Six strictly correlated electrons in a row of four model atoms

On a continuous line, the density ρ is a sum of normalized peaks, with weights 1 for exp(−2|x|), 2 for exp(−|x − 5|), 2 for exp(−|x − 8|) and 1 for exp(−3|x − 11|). Pairs at distance d repel with w = 1/d. V is the least mean repulsion of any plan, a joint distribution of the six positions with density ρ.

Bounds on the repulsion are rounded outwards (lower ones down, upper ones up). Gaps come from the printed numbers.

Let N(x) be the mean number to the left of x. For falling, convex w, Seidl's plan is optimal (Colombo, De Pascale and Di Marino): draw t uniformly from (0, 1), and put the electrons where N(x) = t, t + 1, t + 2, t + 3, t + 4 and t + 5. It keeps the count in every interval as steady as whole numbers allow. Here the electrons' territories meet at x = 1.42, 4.95, 6.50, 8.05 and 10.44.

To bound its energy, cut t into K equal slices. Since w is convex, a pair's mean repulsion in a slice is at least w at its mean distance (Jensen), and at most the chord of w there, drawn across all distances that the positions' ranges allow (w at the least, if they are unbounded). For K = 5, with the chords from unrounded positions:
t | ranges of the positions | mean positions | repulsion ≥ | ≤
0 to 0.2 | −∞ to −0.47, 1.42 to 3.35, 4.95 to 5.15, 6.50 to 6.93, 8.05 to 8.27, 10.44 to 10.79 | −0.980, 2.560, 5.050, 6.721, 8.156, 10.637 | 4.17 | 4.64
0.2 to 0.4 | −0.47 to −0.12, 3.35 to 4.04, 5.15 to 5.39, 6.93 to 7.31, 8.27 to 8.56, 10.79 to 10.97 | −0.27, 3.73, 5.27, 7.13, 8.41, 10.89 | 4.55 | 4.71
0.4 to 0.6 | −0.12 to 0.10, 4.04 to 4.44, 5.39 to 5.69, 7.31 to 7.61, 8.56 to 8.96, 10.97 to 11.12 | −0.01, 4.25, 5.54, 7.46, 8.75, 11.04 | 4.71 | 4.88
0.6 to 0.8 | 0.10 to 0.43, 4.44 to 4.73, 5.69 to 6.07, 7.61 to 7.85, 8.96 to 9.62, 11.12 to 11.37 | 0.25, 4.59, 5.87, 7.73, 9.26, 11.23 | 4.67 | 4.85
0.8 to 1 | 0.43 to 1.42, 4.73 to 4.95, 6.07 to 6.50, 7.85 to 8.05, 9.62 to 10.44, 11.37 to ∞ | 0.794, 4.844, 6.279, 7.950, 10.059, 11.825 | 4.46 | 5.17

Averaging over the slices, with the last upper bound standing for V in gap/V:
K | V ≥ | V ≤ | gap/V | time
1 | 4.43 | no bound | – | 0.02 s
2 | 4.47 | 6.46 | 44% | 0.03 s
5 | 4.512 | 4.850 | 7.5% | 0.06 s
20 | 4.528 | 4.560 | 0.71% | 0.2 s
100 | 4.5304 | 4.5336 | 0.071% | 0.9 s
500 | 4.53076 | 4.53113 | 0.0082% | 5 s

The dual certificate is the Kantorovich potential u, whose slope at x is the leftward force from the other electrons when one is at x. With u(−∞) = 0, uncertified and from unrounded positions:
x | ρ | N(x) | the others | u′ | u
−2 | 0.019 | 0.010 | 1.5, 5.0, 6.5, 8.1, 10.5 | 0.13 | 0.73
−1 | 0.14 | 0.070 | 2.4, 5.0, 6.7, 8.1, 10.6 | 0.15 | 0.88
0 | 1.0 | 0.507 | 4.3, 5.5, 7.5, 8.8, 11.0 | 0.13 | 1.02
1 | 0.15 | 0.952 | 4.9, 6.4, 8.0, 10.3, 12.0 | 0.14 | 1.15
2 | 0.071 | 1.043 | −1.2, 5.0, 6.6, 8.1, 10.5 | 0.10 | 1.26
3 | 0.14 | 1.141 | −0.6, 5.1, 6.8, 8.2, 10.7 | 0.28 | 1.44
4 | 0.39 | 1.386 | −0.1, 5.4, 7.3, 8.5, 11.0 | 0.63 | 1.88
5 | 1.0 | 2.050 | −1.2, 2.1, 6.6, 8.1, 10.6 | 0.38 | 2.55
6 | 0.50 | 2.767 | 0.4, 4.7, 7.8, 9.5, 11.3 | −0.19 | 2.43
7 | 0.50 | 3.233 | −0.4, 3.5, 5.2, 8.3, 10.8 | 0.24 | 2.46
8 | 1.0 | 3.950 | 1.0, 4.9, 6.4, 10.3, 11.9 | −0.25 | 2.65
9 | 0.39 | 4.615 | 0.1, 4.5, 5.7, 7.6, 11.1 | −0.46 | 2.10
10 | 0.22 | 4.883 | 0.7, 4.8, 6.2, 7.9, 11.6 | 0.05 | 1.91
11 | 1.6 | 5.448 | −0.1, 4.1, 5.5, 7.4, 8.6 | −0.32 | 1.76
12 | 0.094 | 5.956 | 1.0, 4.9, 6.4, 8.0, 10.3 | −0.47 | 1.29

Moving the peaks, with their shapes fixed (K = 200):
centres | V ≥ | V ≤
0, 2.5, 4, 5.5 | 7.6017 | 7.6034
0, 3.75, 6, 8.25 | 5.6606 | 5.6621
0, 7.5, 12, 16.5 | 3.32300 | 3.32388
0, 10, 16, 22 | 2.72488 | 2.72561